Building the Kantorovich potential of four electrons on 12 sites of a honeycomb lattice

A finite lattice model has four electrons, at most one per site. Along two unit vectors at 60°, the sites are A (3,0), B (4,0), C (1,1), D (2,1), E (0,2), F (2,2), G (3,2), H (0,3), J (1,3), K (3,3), L (1,4), M (2,4):

      A B
   C D
  E   F G
   H J   K
      L M

The softened Coulomb pair energy 240/(r + 1) is rounded to w = 120, 88, 80, 66, 60, 54, 52 at squared distances r² = 1, 3, 4, 7, 9, 12, 13. The mean occupations are ρ = A 0.15, B 0.2, C 0.2, D 0.25, E 0.3, F 0.3, G 0.3, H 0.4, J 0.4, K 0.4, L 0.55, M 0.55. A plan is a mixture of configurations (lists of occupied sites) with these means, and V is the least mean repulsion of any plan. No quantum state with these occupations has less.

The pair energies are
    B  C   D   E   F   G   H   J   K   L   M
A 120 88 120  66  88  80  60  66  60  54  52
B     66  88  54  80  88  52  60  66  52  54
C        120 120  88  66  88  80  54  60  52
D             88 120  88  80  88  66  66  60
E                 80  60 120  88  52  66  54
F                    120  88 120  88  88  80
G                         66  88 120  80  88
H                            120  60  88  66
J                                 80 120  88
K                                     88 120
L                                        120

Given any potential u on the sites, call a configuration's repulsion minus its sum of u its net energy. If c is the lowest of the 495 net energies, averaging gives V ≥ c + Σ u_i ρ_i. Start from the potential of ρ less the one unit of charge nearest the site (its own first), rounded: u = A 185, B 175, C 201, D 225, E 198, F 264, G 237, H 224, J 271, K 226, L 248, M 232. The lowest are BCJM, CGJM, with c = 400 − 175 − 201 − 271 − 232 = −479, so V ≥ −479 + 921.3 = 442.3.

If every lowest configuration has at most k electrons in a set S, but ρ(S) > k, raising u on S by δ gains δ(ρ(S) − k), until a fuller configuration ties. Each step scans many sets for an S with a large gain. It lists the configurations that are lowest, then one that ties with them soonest and its present net energy.
1. S = ADFLM has ρ = 1.8 but gets 1 from BCJM, CGJM. AFHM has 3 there, at 434 − 185 − 264 − 224 − 232 = −471, so δ = 8/2 = 4. Now u = (189, 175, 201, 229, 198, 268, 237, 224, 271, 226, 252, 236), c = −483, V ≥ 445.5.
2. S = LM has ρ = 1.1 but gets 1 from AFHM, BCJM, BFHM, CGJM, DHKL. CFLM has 2 there, at 488 − 201 − 268 − 252 − 236 = −469, so δ = 14. Now u = (189, 175, 201, 229, 198, 268, 237, 224, 271, 226, 266, 250), c = −497, V ≥ 446.9.
3. S = ABDFGJL has ρ = 2.15 but gets 2 from AFHM, BCJM, BFHM, CFLM, CGJM, DHKL. AFLM has 3 there, at 482 − 189 − 268 − 266 − 250 = −491, so δ = 6. Now u = (195, 181, 201, 235, 198, 274, 243, 224, 277, 226, 272, 250), c = −509, V ≥ 447.8.
4. S = BEGL has ρ = 1.35 but gets at most 1 from AFHM, AFLM, BCJM, BFHM, CFLM, CGJM, DHKL. BEJM has 2 there, at 398 − 181 − 198 − 277 − 250 = −508, so δ = 1. Now u = (195, 182, 201, 235, 199, 274, 244, 224, 277, 226, 273, 250), c = −510, V ≥ 448.15.
5. S = EGHLM has ρ = 2.1 but gets at most 2 from AFLM, BCJM, BEJM, BFHM, CFLM, CGJM, DHKL, EFKL. AGHL has 3 there, at 428 − 195 − 244 − 224 − 273 = −508, so δ = 2. Now u = (195, 182, 201, 235, 201, 274, 246, 226, 277, 226, 275, 252), c = −514, V ≥ 448.35.
6. S = ADEFGHJKM has ρ = 3.05 but gets at most 3 from AFLM, AGHL, BEJM, BFHM, CFLM, CGJM, DGHL, DHKL, EFKL, EFLM. AFHM has 4 there, at 434 − 195 − 274 − 226 − 252 = −513, so δ = 1. Now u = (196, 182, 201, 236, 202, 275, 247, 227, 278, 227, 275, 253), c = −517, V ≥ 448.4.

No set is short now, yet the lowest configurations still can't be mixed into ρ. Maximizing over all potentials at once, a linear program, gives u = (189, 181, 191, 227, 195, 275, 249, 229, 287, 231, 283, 257), c = −522 and V ≥ 449. Its lowest configurations do yield a plan, which attains that bound:
probability | configuration | repulsion | sum of u
0.25 | DHKL | 80 + 66 + 66 + 60 + 88 + 88 = 448 | 970
0.2 | CGJM | 66 + 80 + 52 + 88 + 88 + 88 = 462 | 984
0.1 | BEJM | 54 + 60 + 54 + 88 + 54 + 88 = 398 | 920
0.1 | BFHM | 80 + 52 + 54 + 88 + 80 + 66 = 420 | 942
0.1 | EFKL | 80 + 52 + 66 + 88 + 88 + 88 = 462 | 984
0.05 | AFLM | 88 + 54 + 52 + 88 + 80 + 120 = 482 | 1004
0.05 | AGHL | 80 + 60 + 54 + 66 + 80 + 88 = 428 | 950
0.05 | AJKL | 66 + 60 + 54 + 80 + 120 + 88 = 468 | 990
0.05 | EFLM | 80 + 66 + 54 + 88 + 80 + 120 = 488 | 1010
0.05 | EGJM | 60 + 88 + 54 + 88 + 88 + 88 = 466 | 988
Hence V = 0.25·448 + 0.2·462 + 0.1·398 + 0.1·420 + 0.1·462 + 0.05·482 + 0.05·428 + 0.05·468 + 0.05·488 + 0.05·466 = 449, which is 155.42 below the mean field, Σ_{i<j} w_ij ρ_i ρ_j = 604.42. Relative to that 155.42, the gap was 4.3% initially, 2.3% after step 1, 0.77% after step 3, 0.42% after step 5 and 0.39% after step 6.